Choosing moments to bound the energy of a six-site cluster with eight bonds in the Hubbard model

The six sites have one orbital each, and the eight bonds are 1–2–3–4–5–6, 1–5, 2–6 and 4–6. The Hamiltonian is H = −t Σ hᵢⱼ + U Σ nᵢ↑nᵢ↓, where hᵢⱼ = Σσ (c†ᵢσ cⱼσ + h.c.) hops along a bond. Here t = 1 and U = 12, so energies are in units of t.

E₀ is the lowest energy of this finite lattice model with four electrons. Which of 12 families of constraints raise a lower bound on it most?

Bounds are rounded outwards (lower ones down, upper ones up), and in the table of candidates, shares between 1.5% and 2% are rounded down. Unless stated otherwise, gaps and percentages come from the printed numbers.

The one-electron levels are −2.741, −0.710, −0.618, 0.231, 1.618 and 2.220, so four free electrons close a shell below a gap of 0.092, at a total of −6.90. With the interaction, the best determinant found, with Sᶻ = 1, gives E₀ ≤ −3.848, and a numerical eigenvector of spin 1 over 225 determinants gives E₀ ≤ −4.725. Their difference, 0.877, serves as the correlation energy.

A ground state makes the matrix ⟨A†B⟩ positive semidefinite for A, B in any list of operators, and has ⟨A†(Σnᵢ − 4)⟩ = 0, so the least ⟨H⟩ under these conditions is a lower bound. The first list has 1, cᵢσ, nᵢ, nᵢ↑nᵢ↓, cᵢ↑cᵢ↓, the spins Sᵢ and their adjoints. Averaging over spin rotations and the symmetry (1↔3, 4↔5) leaves 69 unknown moments, and the bound is −6.883. No state has the optimal moments found. They make site 2 empty, single and double with probabilities p₀ = 0.000, p₁ = 1.000 and p₂ = 0.000, for which Cauchy–Schwarz limits √(⟨h₁₂⟩² + ⟨h₂₃⟩² + ⟨h₂₆⟩²) to √(8p₁)(√p₀ + √p₂) = 0.00, yet they have √(1.354² + 1.354² + 0.176²) = 1.92.

At site 2 the equations of motion are
  [c₂↑, H] = −c₁↑ − c₃↑ − c₆↑ + 12n₂↓c₂↑,
  [n₂↓c₂↑, H] = 12n₂↓c₂↑ − (n₂↓c₁↑ − S⁻₂c₁↓ + c†₁↓c₂↑c₂↓) − (n₂↓c₃↑ − S⁻₂c₃↓ + c†₃↓c₂↑c₂↓) − (n₂↓c₆↑ − S⁻₂c₆↓ + c†₆↓c₂↑c₂↓).
They suggest some of these 12 candidates, each taken together with adjoints, spin-rotated images and i ↔ j:
- Hubbard operators: nᵢ↓cᵢ↑ on the 6 sites
- singlet pairs: cᵢ↑cⱼ↓ − cᵢ↓cⱼ↑ on the 8 bonds
- triplet pairs: cᵢ↑cⱼ↑ on the 8 bonds
- spin-dressed electrons: Sᶻᵢcⱼ↑ + S⁻ᵢcⱼ↓ on the 8 bonds
- charge-dressed electrons: nᵢcⱼ↑ on the 8 bonds
- pair-dressed holes: c†ⱼ↓cᵢ↑cᵢ↓ on the 8 bonds
- assisted hops: Σσ (nᵢ,−σ − ½)c†ᵢσ cⱼσ on the 8 bonds
- distant spin dressings: Sᶻᵢcₖ↑ + S⁻ᵢcₖ↓ on the 7 pairs i, k two bonds apart
- distant pairs: cᵢσ cₖσ′ on the 7 pairs i, k two bonds apart
- three-site operators: the spin-½ parts of c†cc, one factor per site, on the 12 connected triples
- three-site density matrices: ρ ⪰ 0 on the 12 connected triples
- stationarity conditions: ⟨[H, A†B]⟩ = 0, true of any eigenstate, for A and B of the form cᵢ↑ or nᵢ↓cᵢ↑

Each round tries every candidate left. The table gives the share of the remaining gap that it closes, and the best is kept. A row ends when its family is kept. We stop after six rounds. Figures for sets whose bounds aren't printed use unrounded values.

candidate | round 1 | round 2 | round 3 | round 4 | round 5 | round 6
Hubbard operators | 48% | 55%
singlet pairs | 4% | 1% | 1.8% | 0.1% | 0.2% | 0.3%
triplet pairs | 0% | 1% | 1% | 0% | 0% | 0%
spin-dressed electrons | 0% | 43% | 32%
charge-dressed electrons | 3% | 11% | 7% | 15% | 41% | 48%
pair-dressed holes | 31% | 31% | 10% | 10% | 27% | 35%
assisted hops | 31% | 11% | 19% | 15% | 10% | 3%
distant spin dressings | 0% | 4% | 19% | 39% | 43%
distant pairs | 0.1% | 2% | 0% | 0% | 0.2% | 0.1%
three-site operators | 0.3% | 26% | 28% | 52%
three-site density matrices | 56%
stationarity conditions | 0% | 5% | 7% | 3% | 4% | 3%

round | added | moments | largest block | seconds for the kept set | E₀ ≥ | gap/correlation energy
1 | three-site density matrices | 518 | 8 | 0.2 | −5.674 | 108%
2 | Hubbard operators | 518 | 8 | 0.2 | −5.154 | 49%
3 | spin-dressed electrons | 561 | 17 | 0.3 | −5.017 | 33%
4 | three-site operators | 1326 | 53 | 3.4 | −4.865 | 16%
5 | distant spin dressings | 1475 | 60 | 5.5 | −4.805 | 9.1%
6 | charge-dressed electrons | 1560 | 69 | 6.2 | −4.767 | 4.8%

The spin-dressed electrons work together with the three-site density matrices: they raise the bound by under 0.001 in round 1, but by 0.410 in round 2. Once the three-site density matrices are in, the gain from assisted hops falls from 0.670 to 0.104. Leaving one family out of the final set multiplies its gap by 1.17 (three-site density matrices), 5.0 (Hubbard operators), 3.5 (spin-dressed electrons), 3.6 (three-site operators), 2.00 (distant spin dressings) and 1.90 (charge-dressed electrons).

Here are some uncertified moments of the optima found, beside the symmetry-averaged trial state's.

moment | round 1 | round 2 | round 6 | trial state
⟨n₁⟩ | 0.672 | 0.708 | 0.715 | 0.710
⟨n₂⟩ | 0.644 | 0.645 | 0.625 | 0.621
⟨n₄⟩ | 0.668 | 0.656 | 0.656 | 0.658
⟨n₆⟩ | 0.677 | 0.626 | 0.634 | 0.643
⟨n₁↑n₁↓⟩ | 0.005 | 0.004 | 0.004 | 0.004
⟨n₂↑n₂↓⟩ | 0.012 | 0.006 | 0.007 | 0.007
⟨n₄↑n₄↓⟩ | 0.012 | 0.009 | 0.011 | 0.012
⟨n₆↑n₆↓⟩ | 0.012 | 0.010 | 0.010 | 0.010
⟨h₁₂⟩ | 0.839 | 0.702 | 0.699 | 0.700
⟨h₁₅⟩ | 0.683 | 0.638 | 0.550 | 0.532
⟨h₂₆⟩ | 0.708 | 0.595 | 0.437 | 0.416
⟨h₄₅⟩ | 0.843 | 0.722 | 0.725 | 0.756
⟨h₄₆⟩ | 0.883 | 0.833 | 0.825 | 0.834
⟨S₁·S₂⟩ | −0.183 | −0.077 | −0.041 | −0.035
⟨S₁·S₅⟩ | −0.100 | −0.011 | −0.005 | 0.008
⟨S₂·S₆⟩ | −0.096 | 0.013 | −0.017 | −0.014
⟨S₄·S₅⟩ | −0.140 | −0.098 | −0.103 | −0.105

The mean occupations per one-electron orbital, each rounded on its own, are:

level | round 1 | round 2 | round 6 | trial state
−2.741 | 1.994 | 1.668 | 1.624 | 1.625
−0.710 | 0.898 | 0.921 | 0.943 | 0.959
−0.618 | 0.665 | 1.041 | 1.001 | 0.986
0.231 | 0.413 | 0.291 | 0.231 | 0.221
1.618 | 0.020 | 0.058 | 0.119 | 0.122
2.220 | 0.011 | 0.021 | 0.082 | 0.087

With the multipliers checked in interval arithmetic, the families kept give −4.767 ≤ E₀ ≤ −4.725. For other values of U, here is the bracket with the first list and Hubbard operators, and the share of it that one more family closes.

U | −8 | −2 | 1 | 2 | 4 | 8 | 16
E₀ ≤ | −18.229 | −8.950 | −6.378 | −6.029 | −5.528 | −4.989 | −4.574
E₀ ≥ | −18.726 | −9.318 | −6.630 | −6.481 | −6.262 | −5.999 | −5.770
singlet pairs | 0% | 0% | 0% | 0% | 0% | 0% | 0%
triplet pairs | 0% | 0% | 0% | 0% | 0% | 0% | 0%
spin-dressed electrons | 13% | 14% | 70% | 68% | 65% | 63% | 61%
charge-dressed electrons | 37% | 27% | 25% | 25% | 26% | 29% | 33%
pair-dressed holes | 16% | 8% | 14% | 12% | 10% | 8% | 5%
assisted hops | <0.1% | 0% | 11% | 15% | 20% | 29% | 40%
distant spin dressings | 9% | 36% | 73% | 69% | 61% | 49% | 35%
distant pairs | 0% | 0% | 0.1% | 0.4% | 1% | 1% | 0.2%
three-site operators | 14% | 25% | 34% | 34% | 33% | 31% | 28%
three-site density matrices | 49% | 38% | 65% | 62% | 61% | 61% | 63%
stationarity conditions | 1% | 0.4% | 3% | 3% | 3% | 3% | 3%